Moment hierarchy for the spin-1 Heisenberg model on a partly triangle-decorated Union Jack lattice, J = (1, 1, 1, 1)

Spins 1 sit on the infinite Union Jack lattice with an extra site joined to both ends of each bond of one kind. Its 2D cell has six sites (A, B, C1 to C4), and A(1,0) is A shifted by (1,0) cells. Each cell's 14 bonds form four symmetry classes:
class 1, J₁ = 1: A–A(1,0), A–A(0,1) (original bonds, making a connected net)
class 2, J₂ = 1: A–B, A–B(1,0), A–B(0,−1), A–B(1,−1) (original bonds, making a connected net)
class 3, J₃ = 1: A–C1, A–C2, A–C3, A–C4(1,−1) (making four-arm stars)
class 4, J₄ = 1: B–C1, B–C2(0,1), B–C3(−1,0), B–C4 (making four-arm stars)
H = Σ J Sᵢ·Sⱼ counts each bond once, with ħ = 1. Bound the ground-state energy per site, e.

Bounds and proved ranges are rounded outwards (lower ends down, upper ends up). Gaps and percentages come from the printed numbers.

Let c₁, c₂, c₃, c₄ be the means of ⟨S·S⟩ over each class. Then e = (1/3)c₁ + (2/3)c₂ + (2/3)c₃ + (2/3)c₄. Squares give a first bound. Their four-spin terms cancel by S×S = iS, and an unbonded pair is given its extreme S·S.
Let S be A's spin, and L₁ the sum over A(1,0), A(−1,0), A(0,1), A(0,−1), L₂ the sum over B, B(1,0), B(0,−1), B(1,−1) and L₃ the sum over C1, C2, C3, C4(1,−1). For U = −8.2 S − 0.7 L₁ − 0.3 L₂ − L₃ + iS×(0.7 L₁ + 0.3 L₂ + L₃) and V = 8.2 + S·(0.7 L₁ + 0.3 L₂ + L₃),
  0 ≤ U†·U + V² = 201.72 + 32.97 S·L₁ + 14.49 S·L₂ + 46.2 S·L₃ + 1.47 L₁² + 1.26 L₁·L₂ + 4.2 L₁·L₃ + 0.27 L₂² + 1.8 L₂·L₃ + 3L₃².
On average S·L₁ = 4c₁, S·L₂ = 4c₂, S·L₃ = 4c₃, L₁² ≤ 20, L₁·L₂ ≤ 8 + 8c₂, L₁·L₃ ≤ 16, L₂² ≤ 20, L₂·L₃ ≤ 12 + 4c₄ and L₃² ≤ 20, so 131.88 c₁ + 68.04 c₂ + 184.8 c₃ + 7.2 c₄ ≥ −395.4.
Let S be B's spin, and L₂ the sum over A, A(−1,0), A(0,1), A(−1,1) and L₄ the sum over C1, C2(0,1), C3(−1,0), C4. For U = −4.9 S − L₂ − 0.6 L₄ + iS×(L₂ + 0.6 L₄) and V = 4.9 + S·(L₂ + 0.6 L₄),
  0 ≤ U†·U + V² = 72.03 + 26.4 S·L₂ + 16.56 S·L₄ + 3L₂² + 3.6 L₂·L₄ + 1.08 L₄².
On average S·L₂ = 4c₂, S·L₄ = 4c₄, L₂² ≤ 12 + 8c₁, L₂·L₄ ≤ 12 + 4c₃ and L₄² ≤ 20, so 24c₁ + 105.6 c₂ + 14.4 c₃ + 66.24 c₄ ≥ −172.83.
Let S be C1's spin, and L₃ the spin of A and L₄ the spin of B. For U = −2.3 S − L₃ − L₄ + iS×(L₃ + L₄) and V = 2.3 + S·(L₃ + L₄),
  0 ≤ U†·U + V² = 15.87 + 10.8 S·L₃ + 10.8 S·L₄ + 3L₃² + 6L₃·L₄ + 3L₄².
On average S·L₃ = c₃, S·L₄ = c₄, L₃² = 2, L₃·L₄ = c₂ and L₄² = 2, so 6c₂ + 10.8 c₃ + 10.8 c₄ ≥ −27.87.
Multiplying by 1977/2000000, 0.003387 and 0.0403 and adding gives e ≥ −2.09939 + R, with the remainder R = 0.12169 c₁ − 0.00006 c₂ − 0.00003 c₃ − 0.00005 c₄ (rounded away from zero). Since c₁ ≥ −2, c₂ ≤ 1, c₃ ≤ 1 and c₄ ≤ 1, R ≥ −0.24352. So e ≥ −2.3430.

Any state bounds e from above. These repeat a unit along the given cell vectors, perhaps with commuting or disjoint gates on top, so that interval arithmetic can evaluate them on the infinite lattice.
optimized unit | repeated by | e ≤
twelve unentangled spins | (1,1) (1,−1) | −1.2881
twelve spins with 28 commuting gates exp(−iθSᶻSᶻ), one a bond, in local axes | (1,1) (1,−1) | −1.4849
one 10-site, two 5-site and four 1-site clusters | (2,0) (0,2) | −1.4383
one 10-site and two 1-site clusters joined by three 3-site gates | (1,1) (1,−1) | −1.5115

The matrix ⟨P†Q⟩ over any list of operators is positive semidefinite in every state. A ground state averaged over symmetries keeps its energy, so entries can be equated under translations and 8 point operations, and many vanish or coincide by spin symmetries and time reversal. Optimizing over the remaining entries, or moments, is a semidefinite program, whose dual certificate is verified in interval arithmetic. Lists are centred on A, B and C1, with 1 included, and reach is the sum of an operator's sites' distances from the centre, in bonds. For example, with A, A(1,0), B as sites 0 to 2, the matrix's real part, summed over components, includes
P \ Q | S₀ | S₁ | S₂ | iS₀×S₁ | iS₀×S₂
S₀ | 2 | c₁ | c₂ | −c₁ | −c₂
S₁ | c₁ | 2 | ⟨S₁·S₂⟩ | c₁ | 0
S₂ | c₂ | ⟨S₁·S₂⟩ | 2 | 0 | c₂
iS₀×S₁ | −c₁ | c₁ | 0 | 4 − c₁ − ⟨(S₀·S₁)²⟩ | 2⟨S₁·S₂⟩ − Re⟨(S₀·S₁)(S₀·S₂)⟩
iS₀×S₂ | −c₂ | 0 | c₂ | 2⟨S₁·S₂⟩ − Re⟨(S₀·S₁)(S₀·S₂)⟩ | 4 − c₂ − ⟨(S₀·S₂)²⟩

rung | operators added (how many at each centre) | moments | e ≥ | relative gap to −1.5115 | uncertified c₁, c₂, c₃, c₄ | seconds
1 | Sᵢ to reach 1 (13+9+3) | 18 | −2.5764 | 70% | −1.94, −0.25, −1.32, −1.32 | <0.1
2 | Sᵢ·Sⱼ on bonds to reach 2 (24+16+3) | 76 | −2.5764 | 70% | −1.94, −0.25, −1.32, −1.32 | <0.1
3 | Sᵢ×Sⱼ on bonds to reach 2 (24+16+3) | 136 | −1.8419 | 22% | −1.13, −0.27, −0.93, −1.00 | <0.1
4 | rank-2 SᵢSⱼ on bonds to reach 2 (24+16+3) | 136 | −1.8319 | 21% | −1.09, −0.27, −0.92, −1.01 | <0.1
5 | three-spin products to reach 2 (264+112+4) | 1357 | −1.6621 | 10% | −1.00, −0.17, −0.85, −0.97 | 2
6 | Sᵢ to reach 2 (49+37+17); Sᵢ×Sⱼ on bonds to reach 4 (104+80+33); products of spins two steps apart to reach 2 (270+144+42) | 4213 | −1.6068 | 6.3% | −0.98, −0.11, −0.85, −0.96 | 43
Rank 2 is the symmetric traceless part of the tensor product, and pairs two steps apart get all three products. Three-spin products live on connected triples, as Sᵢ(Sⱼ·Sₖ) and Sᵢ·(Sⱼ×Sₖ). The levels of a three-arm star require 2c₁ + c₂ ≥ −4, but rungs 1 and 2 have −4.13 and −4.13. Rung 3 has −2.53.

Starting from rung 5's −1.6621, each group of operators is either dropped or extended by one shell, and the extensions' gains were used to choose rung 6:
operators | e ≥ if dropped | next reach (how many) | moments | e ≥ if extended
Sᵢ | −1.7391 | 2 (49+37+17) | 2361 | −1.6526
Sᵢ·Sⱼ on bonds | −1.7036 | 3 (76+48+19) | 1595 | −1.6602
Sᵢ×Sⱼ on bonds | −2.0195 | 3 (76+48+19) | 1719 | −1.6436
rank-2 SᵢSⱼ on bonds | −1.6621 | 3 (76+48+19) | 1843 | −1.6621
products of spins two steps apart | absent | 2 (270+144+42) | 2542 | −1.6301
three-spin products | −1.8319 | not run | – | –
Dropping Sᵢ×Sⱼ on bonds costs most, 0.3574 or 237% of that rung's gap. Of the extensions that were run, that of products of spins two steps apart gains most, 0.032 or 21% of that rung's gap. Adding rank-2 SᵢSⱼ on bonds gained 0.01 at first, but none of that is lost by dropping them now.

Rung 6 raises the −2.3430 worked out above to −1.6068, with a separate certificate that isn't printed. So −1.6068 ≤ e ≤ −1.5115, which is 0.2234 to 0.3187 below the unentangled state's −1.2881. Minimizing and maximizing a mean under rung 5 and e ≤ −1.5115 bounds it too.
symmetry-averaged mean | rung 6, uncertified | best trial state | proved range
c₁ | −0.982 | −0.941 | −1.248 to −0.267
c₂ | −0.114 | −0.023 | −0.641 to 0.284
c₃ | −0.845 | −0.860 | not run
c₄ | −0.960 | −0.914 | −1.205 to −0.454
S·S on A–C1(1,0) (2 steps) | 0.707 | not run | ≥ 0.002
S·S on A–C4 (2 steps) | −0.528 | not run | −1.342 to 0.655
S·S on A–C1(1,1) (3 steps) | −0.703 | not run | not run
S·S on A–C1(2,0) (3 steps) | −0.664 | not run | not run
S·S on A–C1(2,1) (4 steps) | 0.667 | not run | not run

At other values of J₄, rung 5 and a state with commuting gates, its repeating unit and angles chosen afresh for each row, give these bounds, beside the rung's uncertified means:
J₄ | e ≥ | e ≤ | relative gap | c₁ | c₂ | c₃ | c₄ | S·S on A–C1(1,0)
0.25 | −1.3054 | −1.2336 | 5.8% | −0.69 | −0.51 | −1.13 | 0.08 | 0.84
0.5 | −1.3716 | −1.2559 | 9.2% | −0.90 | −0.30 | −0.96 | −0.70 | 0.92
0.75 | −1.5065 | −1.3505 | 12% | −0.96 | −0.23 | −0.89 | −0.89 | 0.83
1.25 | −1.8289 | −1.6410 | 11% | −1.03 | −0.12 | −0.82 | −1.03 | 0.69
1.5 | −2.0032 | −1.8100 | 11% | −1.06 | −0.09 | −0.79 | −1.06 | 0.62
2 | −2.3670 | −2.1703 | 9.1% | −1.10 | −0.04 | −0.73 | −1.11 | 0.53